⁵³Mn in the f7/2–p3/2–f5/2–p1/2 shell model with a Gaussian force

⁵³Mn is modelled as five protons outside an inert ⁴⁸Ca core, in the finite basis of the orbits 0f7/2, 1p3/2, 0f5/2 and 1p1/2 at ε = 0, 3.5, 4.7 and 6 MeV. They interact only through the force v exp(−r₁₂²/b²), for oscillator orbitals of length b, with v = −30 MeV in spin singlets and 6 MeV in triplets. Bound the ground-state energy E, the lowest of 1,651 levels.

Bounds are rounded outwards (lower ones down, upper ones up). Gaps come from the printed numbers, and each set of other percentages is rounded to sum to 100%, counting any unlisted rest.

Some diagonal elements of the interaction V, in MeV:
f7/2–f7/2, J = 0, 2, 4, 6: −1.79, −0.65, −0.28, −0.14
f7/2–p3/2, J = 2…5: −1.10, −0.08, −0.35, 0.22
f7/2–f5/2, J = 1…6: 0.44, 0.11, 0.22, −0.34, 0.16, −1.64
p3/2–p3/2, J = 0, 2: −1.77, −0.44
p3/2–f5/2, J = 1…4: 0.30, −0.02, −0.001, −0.70
f5/2–f5/2, J = 0, 2, 4: −1.23, −0.45, −0.13
Between J = 0 pairs in f7/2, p3/2, f5/2, p1/2, V ≈ [−1.79, −0.64, −1.93, −0.49; −0.64, −1.77, −0.59, −1.41; −1.93, −0.59, −1.23, −0.37; −0.49, −1.41, −0.37, −0.78].

Average over all determinants of (f7/2)⁵. Pair counts times means of the unrounded V are 10·(−0.335) for f7/2–f7/2. With Σε = 0, this centroid gives E ≤ −3.35.

H is the sum over 10 pairs of V + (ε₁ + ε₂)/4, whose lowest eigenvalues are at least −3.177 (J = 0), −1.846 (J = 2), −1.148 (J = 4) and −1.056 (J = 6). So E ≥ 10·(−3.177) ≥ −31.77. By Sasaki's bound one pair state holds at most (5 − 1)/2 = 2 pairs, so filling the multiplets gives E ≥ 2·(−3.177) + 8·(−1.846) ≥ −21.13.

Minimizing ⟨H⟩ over two-body density matrices that obey necessary conditions gives a lower bound. Coupled to good angular momentum, the matrix has 94 entries. D, Q and G require ⟨O†O⟩ ≥ 0 for O = aa, a†a† and a†a, and T1 and T2 require ⟨O†O + OO†⟩ ≥ 0 for a†a†a† and a†a†a, in blocks labelled by the rank of O. Where a row's optimum clearly violates a block not yet imposed, one is named.
conditions | blocks, largest size | E ≥ | gap | violated eigenvalue | time
D | 7, 8 | −31.77 | 1470% | G(1): −1.3 | 20 ms
DQ | 14, 8 | −31.77 | 1470% | G(1): −1.3 | 40 ms
DG | 15, 13 | −6.28 | 62% | T2(5/2): −0.0056 | 60 ms
DQG | 22, 13 | −6.28 | 62% | T2(5/2): −0.0056 | 70 ms
+T1 | 31, 28 | −6.28 | 62% | T2(5/2): −0.0056 | 0.2 s
+T2 | 41, 89 | −6.20 | 57% | – | 2 s
From above, Hartree–Fock (70 ms) gives −3.99 and diagonalization (1,651 states, 40 ms) gives −5.16. So −6.20 ≤ E ≤ −5.16 MeV, with the lower bound from the +T2 row, whose own certificate isn't printed. Gaps to that upper bound are shares of 1.81 MeV, the trial state's gain below the centroid.

In the trial state, the DQG certificate's squares make up its gap of 1.12 MeV (G 93%, D 7%). Of its 8 G blocks, these matter most. Listed, from unrounded values, are the lowest eigenvalue at the DQ optimum, the MeV lost if the block is dropped, its squares' value in the trial state, and the main transitions in its leading square.
block | eigenvalue | loss | value | transitions
(1) | −1.25 | 5.7 | 0.46 | 55% f5/2→f7/2, 14% f7/2→f7/2, 13% p3/2→p3/2
(3) | −1.25 | 0.82 | 0.35 | 29% p1/2→f7/2, 23% p3/2→f7/2, 19% f7/2→f7/2
(5) | −1.25 | 0.24 | 0.17 | 46% p3/2→f7/2, 28% f7/2→f7/2, 24% f5/2→f5/2
(2) | −0.74 | 0.11 | 0.05 | 42% f5/2→f7/2, 17% p3/2→f7/2, 16% p1/2→p3/2
(4) | −0.74 | 0.0090 | 0.02 | 51% f5/2→f7/2, 35% p1/2→f7/2, 11% p3/2→f7/2

The orbits' occupations (uncertified), and the number of pairs in the fullest J = 0 state, with I the total spin:
optimum | f7/2 | p3/2 | f5/2 | p1/2 | pairs | ⟨I²⟩
DQ | 3.35 | 0.55 | 0.92 | 0.18 | 10.00 | −188.9
DQG | 4.76 | 0.06 | 0.17 | 0.01 | 1.60 | 0.02
+T1 | 4.76 | 0.06 | 0.17 | 0.01 | 1.60 | 0.02
+T2 | 4.77 | 0.05 | 0.16 | 0.01 | 1.61 | 0.1
Hartree–Fock | 4.96 | 0.01 | 0.02 | <0.001 | 0.49 | 15.9
diagonalization | 4.83 | 0.04 | 0.12 | 0.01 | 1.03 | 15.8
The +T2 optimum is still no state, as an odd number of nucleons has ⟨I²⟩ ≥ 3/4.

Neighbouring nuclei, with the same H, have these two lower bounds and upper bound:
nucleus | DQG | +T2 | E ≤
⁵¹V | −3.52 | −3.51 | −2.45
⁵²Cr | −4.86 | −4.82 | −4.78
⁵³Mn | −6.28 | −6.20 | −5.16
⁵⁴Fe | −7.78 | −7.64 | −7.56
⁵⁵Co | −9.34 | −8.98 | −8.10
Removing a proton from ⁵³Mn changes E by 0.34 to 1.42 MeV. E(⁵²Cr) + E(⁵⁴Fe) − 2E(⁵³Mn) is between −2.14 and 0.06, which leaves its sign open.